Magnetization steps of spins 1/2 on a ring of 11

All 11 sites have spin s = 1/2. H = Σ J Sᵢ·Sⱼ over 11 bonds:
J = 1 on 1–2, 1–11, 2–3, 3–4, 4–5, 5–6, 6–7, 7–8, 8–9, 9–10, 10–11
Bound the lowest energy E(S) of each total spin. With M the total Sᶻ, which M are provably the ground state's in H − hM?

Bounds on E(S) are rounded outwards (lower ones down, upper ones up), and the largest ε is rounded up. Gaps, steps and percentages come from the printed numbers.

The polarized state has E(11/2) = 11×0.25 = 2.75. A magnon Σ uᵢS⁻ᵢ lowers this by ε if εuᵢ = Σⱼ J sⱼ(uᵢ − uⱼ). Here Σⱼ J sⱼ is 1 on every site, which leads to ε(ε⁵ − (11/2)ε⁴ + 11ε³ − (77/8)ε² + (55/16)ε − 11/32)² = 0. The largest ε is just under 1.9595 (2-fold). Magnons are bosons whose hard cores and SᶻSᶻ repulsion (J > 0) only raise the energy, so E(11/2 − k) ≥ 2.75 − 1.9595k, and ε is the saturation field.

For S = 3/2, split H − 2M into solvable pieces, whose minima add up to a lower bound. S(A) sums the spins on the sites A, and a ⊗ b → c gives the sizes of two spins and of their sum. M′ is a piece's own M:
  S₁·S₂ − M′ is least at 1/2 ⊗ 1/2 → 0: −0.75 − 1×0 = −0.75; likewise S₁·S₁₁, S₂·S₃, S₃·S₄, S₄·S₅, S₅·S₆, S₆·S₇, S₇·S₈, S₈·S₉, S₉·S₁₀ and S₁₀·S₁₁
The pieces' fields total 2×1 = 2 on every site. The sum is −11×0.75 = −8.25, so at M = S, E(S) ≥ −8.25 + 2S.

A moment bound minimizes ⟨H⟩ requiring only ⟨O†O⟩ ≥ 0 for spin polynomials O of a given degree (at degree 3, scalars and vectors on connected sites), and that S² acts as S(S+1) in the moments used. From degree 2 it also uses two facts about a sector's lowest state: ⟨[H, Sᵢ·Sⱼ×Sₖ]⟩ = 0, and ⟨[O, [H, O]]⟩ ≥ 0 for O = Σ c Sᵢ·Sⱼ. At S = 3/2 the sizes are 5 (<0.1 s), 65 (<0.1 s) and 98 (<0.1 s) moments. Certified bounds on E(S), with the pieces retuned for each S:
S | multiplets | magnons ≥ | pieces ≥ | degree 1 ≥ | degree 2 ≥ | degree 3 ≥ | trial ≤
9/2 | 10 | 0.790 | 0.750 | −3.507 | 0.788 | 0.790 | 0.791
7/2 | 44 | −1.169 | −1.250 | −5.111 | −1.250 | −1.174 | −1.074
5/2 | 110 | −3.129 | −3.250 | −6.358 | −2.940 | −2.860 | −2.720
3/2 | 165 | −5.088 | −5.250 | −7.248 | −4.201 | −4.124 | −3.992
1/2 | 132 | −7.048 | −5.500 | −7.783 | −4.793 | −4.762 | −4.718

Relative to the spectrum's width, about 2.75 + 4.718 = 7.468, the worst gaps to the trial energies are 31% for magnons (at S = 1/2), 17% for pieces (at S = 3/2), 58% for degree 1 (at S = 9/2), 2.9% for degree 2 (at S = 5/2) and 1.9% for degree 3 (at S = 5/2).

M = S is lowest wherever its trial energy − hS is below the lower bound − hS′ of every other spin S′. That proves these steps below saturation:
  M = 1/2 between h = 0 and −4.124 + 4.718 = 0.594
  M = 3/2 between h = −3.992 + 4.762 = 0.77 and −2.86 + 3.992 = 1.132
  M = 5/2 between h = −2.72 + 4.124 = 1.404 and −1.169 + 2.72 = 1.551
  M = 7/2 between h = −1.074 + 2.86 = 1.786 and 0.79 + 1.074 = 1.864
The widest of these, at 1/11 of the full M, spans 30% of the saturation field. The table leaves M = 9/2 undecided.